Is there a gap in a qubit chain with the moves 001 ↔ 010 ↔ 100 and 101 ↔ 110?

Each site of an infinite chain has the states |0⟩, |1⟩, and H = Σhᵢ, where hᵢ acts on 3 consecutive sites as P₁ + P₂ + P₃, with orthogonal projectors on
P₁: 3|001⟩ − 2|010⟩ + |100⟩
P₂: 2|101⟩ − 3|110⟩
P₃: the span of |011⟩, |111⟩
Bound Δ, the infimum of the positive spectrum over all finite defects and domain walls between zero-energy states.

All bounds are rounded outwards (lower ones down, upper ones up). The percentage width comes from the printed bounds, as does the percentage after “at least”, which is rounded down.

The moves conserve the count N(1). Up to period 3, the repeating pattern on which no term acts is 0.

Upper bounds. H maps a finite defect in such patterns only to other shapes and positions of it, and any positive level among these is at least Δ (z is the Bloch phase per step, tried at ±1). A search of hundreds of defects for low levels gave this example:
- …000 1 000… only hops, in steps of 1. On it 14H = 14 − 8z − 8z⁻¹ + 3z² + 3z⁻². At z = 1 this is 2/7.

On 4 sites, h₁+h₂ splits the strings on which it acts into connected classes:
0001 0010 0100 1000: [[9,−6,3,0], [−6,13,−8,3], [3,−8,5,−2], [0,3,−2,1]]/14, eigenvalues 0 (×2), 3/7, 11/7
0011 0101 0110 1001 1010 1100: [[299,−78,0,39,0,0], [−78,108,−84,−26,0,0], [0,−84,308,0,0,0], [39,−26,0,130,−78,39], [0,0,0,−78,108,−110], [0,0,0,39,−110,139]]/182, eigenvalues 0.00257, 0.290, 0.512, 1.49, …
0111 (and 1 more with this spectrum): 2
1011 1101 1110: [[17,−6,0], [−6,13,−6], [0,−6,22]]/13, eigenvalues 7/13, 19/13, 2

On 5 sites, h₁+h₂+h₃ has these classes:
00001 00010 00100 01000 10000: [[9,−6,3,0,0], [−6,13,−8,3,0], [3,−8,14,−8,3], [0,3,−8,5,−2], [0,0,3,−2,1]]/14, characteristic polynomial x²(14x − 11)(98x² − 217x + 55), eigenvalues 0 (×2), (31 − √521)/28, 11/14, (31 + √521)/28
the 10 strings connected to 00011: eigenvalues 0.00340, 0.182, 0.301, 0.736, …
the 10 strings connected to 00111: eigenvalues 0.242, 0.821, 1.15, 1.31, …
01111 (and 1 more with this spectrum): 3
10111 11011 11101 11110: [[30,−6,0,0], [−6,26,−6,0], [0,−6,26,−6], [0,0,−6,35]]/13, characteristic polynomial (x − 2)(x − 3)(169x² − 676x + 604), eigenvalues (26 − 6√2)/13, 2, (26 + 6√2)/13, 3

A short certificate, checked exactly, is M = 0.07{h₁,h₂} + 0.49{h₂,h₃} + 0.44{h₃,h₄} + 0.15{h₁,h₃} + 0.85{h₂,h₄} + {h₁,h₄} + ΣᵢΣ_P aᵢ(P) Pᵢ ≥ 0, where h = ΣP:
projector | a₁, a₂, a₃, a₄ | 1 − Σa
P₁ | 0.03, 0.23, 0.37, 0.2 | 0.17
P₂ | 0.05, 0.3, 0.6, −0.12 | 0.17
P₃ | 0.07, 0.35, 0.4, 0.01 | 0.17
The anticommutators have total weight 1 at each distance up to 3, as in H², and farther terms commute and have products ≥ 0. So the translates of M add up to at most H² − 0.17H, and Δ ≥ 0.17.

Lower bounds. Let εₘ be the least nonzero level of m consecutive terms with open ends. Terms more than 2 apart commute, so their products are ≥ 0, and ‖h‖ ≤ 1. Squaring the block and adding its translates, as Knabe did, then gives Δ ≥ (mεₘ − 2²)/(m − 2), which no length below makes positive. More flexibly, a semidefinite program makes Σᵢⱼhᵢhⱼ/(m − |i − j|) − γΣhᵢ/m + Y⊗1 − 1⊗Y ≥ 0 on the block, where Y acts on the excited states of m − 1 terms, within each class of strings that they connect. Over all translates Y cancels and only distant products are missing, so H² ≥ γH and Δ ≥ γ.
m | largest matrix | εₘ ≥ | in the class of | unknowns in Y | γ | seconds
3 | 10 | 0.00339 | 00011 | 32 | 0.132 | 0.03
4 | 20 | 0.00354 | 000011 | 128 | 0.190 | 0.04
5 | 35 | 0.00353 | 0000011 | 477 | 0.190 | 0.1
6 | 70 | 0.00353 | 00000011 | 1760 | 0.190 | 1
7 | 126 | 0.00353 | 000000011 | 6540 | 0.190 | 24
8 | 252 | 0.00353 | 0000000011 | – | not run | 0.09

What mattered at m = 6. Each version of that inequality is limited by a worst block state (uncertified), whose products at distance 0, 1, … add up to about the best γ, in units of its energy. With Y = 0 it has 57, 23, 18, 2, ≈0, ≈0% of its energy on successive terms, whereas Y forces equal shares.
version | % of its energy in the leading parts of h | products by distance | γ
Y = 0 | P₁: 54, P₂: 26, P₃: 20 | 1.000, −0.579, −0.800, 0.055, ≈0, 0.0003 | none
no products beyond distance 2 | P₁: 100 | 1.000, −0.762, −0.048 | 0.190
full | P₁: 100 | 1.000, −0.762, −0.048, ≈0, ≈0, ≈0 | 0.190

So 0.190 ≤ Δ ≤ 2/7, a width of 34% of the upper bound. The level ε₈ ≤ 0.00354, with 55, 25, 17, 3, <1, ≈0, ≈0, ≈0% of its energy on successive terms, lies at least 98% below Δ: the ends put it inside the bulk gap.